9 repelling beads joined by 15 springs

Classical beads a to i move in a plane. Each of the springs ab, ag, bc, be, bf, cd, cg, ch, de, ef, eh, fg, fi, gh, hi has the energy r²/2, and each of the 36 pairs of beads adds −ln r, r being their distance. Springs can cross. Enclose the lowest energy E₀.

Bounds are rounded outwards (lower ones down, upper ones up), the best c down, and energies in other dimensions up. Unless stated otherwise, gaps come from the printed bounds, and shares of the gap are rounded so that they add up.

For any w > 0, −ln r ≥ m(w) − wr²/2 with m = (1 + ln w)/2, and equality at w = 1/r². Giving each pair a weight w leaves Σ m(w) plus a quadratic form in the positions, with the matrix Ω = L − L(w), where L is the springs' graph Laplacian and L(w) that of the weights. So Ω ⪰ 0 proves E₀ ≥ Σ m(w).

Equal weights. The degrees are 2, 4, 4, 2, 4, 4, 4, 4, 2, and det(λ − L) = λ(λ − 3)²(λ³ − 12λ² + 42λ − 39)². Its lowest nonzero root, 1.4711, must cover the eigenvalue 9w of L(w), so w = 0.1634 (rounded down) and E₀ ≥ −14.61.

Paths. There are 15, 18, 3 pairs at graph distances D = 1, 2, 3. Try w = c/D². By Cauchy–Schwarz a pair's r² is at most D times the sum of r² along a shortest path, so it loads each spring there by c/D, shared equally among such paths. The loads, divided by c, are
ab ag cd de fi hi: 1 + (7/3)/2 + 1/3 = 2.5
bc eh fg: 1 + (8/3)/2 + (1/3)/3 = 2.4444
be bf cg ch ef gh: 1 + (7/3)/2 + (1/3)/3 = 2.2778
Loads up to 1 keep Ω ⪰ 0, so c ≈ 0.4000. The unrounded c gives m ≈ 0.0419, −0.6513, −1.0568 and E₀ ≥ −14.27. Testing Ω directly allows c = 0.491, for −10.58.

Free weights. E is convex in the Gram matrix of the beads, so its minimum in 8 dimensions is easy to find, and its unrounded distances give the best w, here rounded down.
pairs | D | r | w | m | r in 2D
ab ag cd de fi hi | 1 | 1.619 | 0.381 | 0.0175 | 1.56
bc eh fg | 1 | 1.517 | 0.434 | 0.0826 | 1.02
be bf cg ch ef gh | 1 | 1.492 | 0.448 | 0.0985 | 1.74
ac af bd dh ei gi | 2 | 2.518 | 0.157 | −0.4258 | 2.57
ae ah bi ci df dg | 2 | 3.045 | 0.107 | −0.6175 | 3.26
bg ce fh | 2 | 1.398 | 0.511 | 0.1643 | 0.99
bh cf eg | 2 | 2.082 | 0.23 | −0.2348 | 2.01
ad ai di | 3 | 3.870 | 0.0667 | −0.8538 | 4.08
Ω has the diagonal 0.577, 1.284, 1.284, 0.577, 1.284, 1.284, 1.284, 1.284, 0.577, and exact elimination finds only the positive pivots 0.577, 0.619, 0.986, 0.241, 0.346, 0.02, 0.02, 0.01. So E₀ ≥ −8.09. Weights of 14 digits (<0.01 s) give −8.04, and with the best of 150 descents in 2D,
−8.04 ≤ E₀ ≤ −7.13.

Relative to the spring energy, which the virial theorem fixes at 18, the gap is 42% with equal weights, 40% with paths, 19% with the best c and 5.1% with free weights. The relaxed optimum spans 3 dimensions (numerically), with Σx² = 9.71, 9.71, 2.07 along its principal axes. The trial has Σx² = 11.4, 11.4. Of the gap, from unrounded values, 3.8% is the quadratic form Ω, and the tangents lose 96.2%, led by the rows of bc (40.3%), bg (32.1%) and be (17.9%). The best energies found in 1D (0.15) and in 3D (−8.03) obey the same bound.